Nine electrons with spin and two valleys in a two-dimensional parabolic dot

N = 9 electrons with spin and two valleys have H = Σ½(pᵢ² + rᵢ²) + ΣV(rᵢⱼ) on ℝ², in oscillator units, with V = 0.5/r for each of 36 pair distances r. E is the ground-state energy.

Bounds are rounded outwards (lower ones down, upper ones up). Gaps come from the printed numbers.

Filling shells gives 4 × 1 + 5 × 2 = 14 for V = 0, of which 13 is internal. Keeping fractions x of the internal kinetic energy and y of the trap leaves 13√(xy).

Tangent: convexity in r² gives 1/r ≥ 3/(2 × 2.1) − r²/(2 × 2.1³). Over 36 pairs that uses 9 × 0.5/2.1³ = 0.48591 of the trap, so E ≥ 1 + 13√0.51409 + 27/2.1, at least 23.17.

Pairs: give them 0.7 of the kinetic energy and 0.86 of the trap, as 1.4p²/9 + 0.86r²/18 + 0.5/r each. Its levels are certified to be at least 0.5771 if even and 0.6332 if odd, and the Young diagram [4²,1] allows the most even pairs, (36 + 6)/2 = 21. So E ≥ 1 + 13√(0.3 × 0.14) + 21 × 0.5771 + 15 × 0.6332 ≥ 25.28. Giving them everything, as Hall and Post do, yields 25.33, which is better.

Onsager: centre a countercharge 9 on the centre of mass, ρ = 0, with surface density ∝ √(2.85² − ρ²). In the plane its potential is at least 6.75π(1 − ρ²/16.245)/2.85, and its self-energy is 24.3π/2.85. Spreading each electron on a sphere of radius 2.85/√27 costs at most √27/2.85. As field energy is positive, ΣV + 0.45802 × ½Σρᵢ² ≥ 0.5 × (40.179 − 16.409) up to rounding, so E ≥ 1 + 13√0.54198 + 11.885, at least 22.45.

From above, average the C(8, 5) determinants of least quanta at internal frequency Ω. By relative quanta q, with 1/r in units of √(πΩ/2):
q | pairs | ⟨1/r⟩ | product
0 | 117/7 | 1 | 16.714
1 | 225/14 | 1/2 | 8.036
2 | 45/14 | 1/2 | 1.607
The sum is 26.357, so the energy is 1 + 6.5(Ω + 1/Ω) + 16.517√Ω, and Ω = 0.62 gives E ≤ 28.52.

Relative to the shift 28.52 − 14, the gaps are 37% for the tangent, 22% for pairs and 42% for Onsager, so 25.33 ≤ E ≤ 28.52.

For other N:
N | free | tangent point | tangent bound | radius | Onsager | Ω | upper
4 | 4 | 1.65 | 5.96 | 2.45 | 5.26 | 0.62 | 7.31
8 | 12 | 2.05 | 19.29 | 2.8 | 18.46 | 0.63 | 23.63
10 | 16 | 2.15 | 27.27 | 2.9 | 26.71 | 0.6 | 33.74
18 | 38 | 2.55 | 71.01 | 3.35 | 74.05 | 0.56 | 89.14